How many s, p, d and f electrons does Gd³²⁺ have?

Gd³²⁺ (germanium-like gadolinium) has 32 electrons and a fixed nucleus, with H = Σᵢ(−½∇ᵢ² − 64/rᵢ) + W (continuum, nonrelativistic, atomic units), where W sums 1/rᵢⱼ over 496 pairs. Let n count the electrons with orbital angular momentum l. Bound ⟨n⟩ in an exact ground state, of energy E.

Bounds are rounded outwards (lower ones down, upper ones up). The gap and percentages come from the printed numbers.

The Hartree–Fock determinant [Ar] 3d¹⁰ 4s² 4p² ³P gives E ≤ −10267. So for any number t, a lower bound L on H + tn gives, in the ground state, t⟨n⟩ ≥ L − E ≥ L + 10267. Smearing the 32 electrons to Gaussians of width s lowers their repulsion, and their difference from a screening charge (charges q shaped like exp(−r²/a²)) has a positive Coulomb energy. Dropping that square gives Onsager's inequality W ≥ Σᵢu(rᵢ) − D, with u(r) = maxₛ[Σq erf(r/√(a² + s²))/r − 1/(√(2π)s)] and D = ΣΣqq′/√(π(a² + a′²)). That leaves independent electrons, whose lowest levels we add up. At t = 0, (q, a) = (1.7, 0.023), (5.9, 0.066), (17, 0.18), (7.3, 0.4) gives D ≤ 2360.25 (the unrounded sum of self-energies near 50.1, 210, 641, 53.1 and cross terms near 162, 180, 35.0, 590, 120, 319). At a few radii, with one term for each Gaussian and the smeared electron's self-energy last, adding the terms as rounded:

r | best s | u(r) | screened charge 64 − ru
0.01 | 0.016 | 66 + 97 + 106 + 21 − 25 = 265 | 61.4
0.02 | 0.018 | 57 + 95 + 106 + 21 − 22 = 257 | 58.9
0.05 | 0.027 | 32.4 + 80.1 + 102.8 + 20.4 − 14.8 = 220.9 | 53.0
0.1 | 0.042 | 16.9 + 54.8 + 94.5 + 20.1 − 9.5 = 176.8 | 46.3
0.2 | 0.071 | 8.5 + 29.4 + 72.8 + 18.8 − 5.6 = 123.9 | 39.2
0.5 | 0.19 | 3.40 + 11.79 + 33.77 + 12.99 − 2.10 = 59.85 | 34.1
1 | 0.43 | 1.70 + 5.89 + 16.96 + 7.18 − 0.93 = 30.80 | 33.2

Lower bounds on the filled levels of −½∇² − 64/r + u are 1s² −1797.48, 2s² −328.76, 2p⁶ −316.57, 3s² −107.28, 3p⁶ −101.73, 3d¹⁰ −91.28, 4s² −50.41, 4p² −48.04, so E ≥ −8086.54 − 2360.25 ≥ −10447. That gap, 180 or 1.8% of the upper bound's size, gets divided by t, so t can't be small, while a large t distorts the atom.

The term tn shifts every level of one l by t, so t > 0 bounds the count from below and t < 0 from above. Each time the screening is refitted and the levels are refilled. An l that the determinant leaves empty is only lowered. The table has the best t of a round series, and, if that gives information, a smaller and a larger one.

l | t | L | count
s | 150 | −9723 | ≥ 3.6
s | 300 | −9140 | ≥ 3.7
s | 700 | −8340 | ≥ 2.7
s | −30 | −10710 | ≤ 14.8
s | −70 | −11110 | ≤ 12.1
s | −150 | −12524 | ≤ 15.1
p | 30 | −10079 | ≥ 6.2
p | 70 | −9659 | ≥ 8.6
p | 150 | −9179 | ≥ 7.2
p | −30 | −10923 | ≤ 21.9
p | −70 | −11619 | ≤ 19.4
p | −150 | −13725 | ≤ 23.1
d | 20 | −10247 | ≥ 1.0
d | 50 | −9966 | ≥ 6.0
d | 100 | −9909 | ≥ 3.5
d | −30 | −10846 | ≤ 19.3
d | −70 | −11466 | ≤ 17.2
d | −150 | −13191 | ≤ 19.5
f | −20 | −10486 | ≤ 11.0
f | −50 | −10606 | ≤ 6.8
f | −100 | −11289 | ≤ 10.3

With the s levels raised by 300, (q, a) = (1.6, 0.024), (4.5, 0.061), (14.7, 0.17), (11, 0.41) gives D ≤ 2085.81 and, per electron, the lower bounds 1s² −1518.09, 2p⁶ −331.22, 3p⁶ −108.22, 3d¹⁰ −98.73, 4p⁶ −50.26, 4d² −46.19, so H + tn ≥ −7054.06 − 2085.81 ≥ −9140. Compared with t = 0, the filling has 4 more in 4p and 2 more in 4d, with 2 fewer in 2s, 2 fewer in 3s and 2 fewer in 4s. Hence the s count is ≥ (−9140 + 10267)/300 ≥ 3.7.

With the p levels raised by 70, (q, a) = (1.7, 0.023), (5.7, 0.071), (11.3, 0.15), (13.2, 0.41) gives D ≤ 2120.34 and, per electron, the lower bounds 1s² −1812.06, 2s² −339.17, 2p⁶ −257.61, 3s² −113.71, 3d¹⁰ −98.70, 4s² −52.67, 4d⁸ −46.29, so H + tn ≥ −7538.20 − 2120.34 ≥ −9659. Compared with t = 0, the filling has 8 more in 4d, with 6 fewer in 3p and 2 fewer in 4p. Hence the p count is ≥ (−9659 + 10267)/70 ≥ 8.6.

With the d levels lowered by 70, (q, a) = (1.8, 0.024), (6.5, 0.075), (11.2, 0.16), (12.5, 0.42) gives D ≤ 2139.64 and, per electron, the lower bounds 1s² −1811.13, 2s² −338.25, 2p⁶ −326.62, 3d¹⁰ −168.09, 4d¹⁰ −116.04, 3s² −113.19, so H + tn ≥ −9326.16 − 2139.64 ≥ −11466. Compared with t = 0, the filling has 10 more in 4d, with 6 fewer in 3p, 2 fewer in 4s and 2 fewer in 4p. Hence the d count is ≤ (−11466 + 10267)/(−70) ≤ 17.2.

Taking the best rows, and that each count lies between 0 and 32:

l | determinant | certified
s | 2 + 2 + 2 + 2 | 3.7 to 12.1
p | 6 + 6 + 2 | 8.6 to 19.4
d | 10 | 6.0 to 17.2
f | 0 | 0.0 to 6.8

The lower bounds account for 18.3 of the 32 electrons, or 57%. The table shows a positive mean count for s, p and d, and leaves that open for f.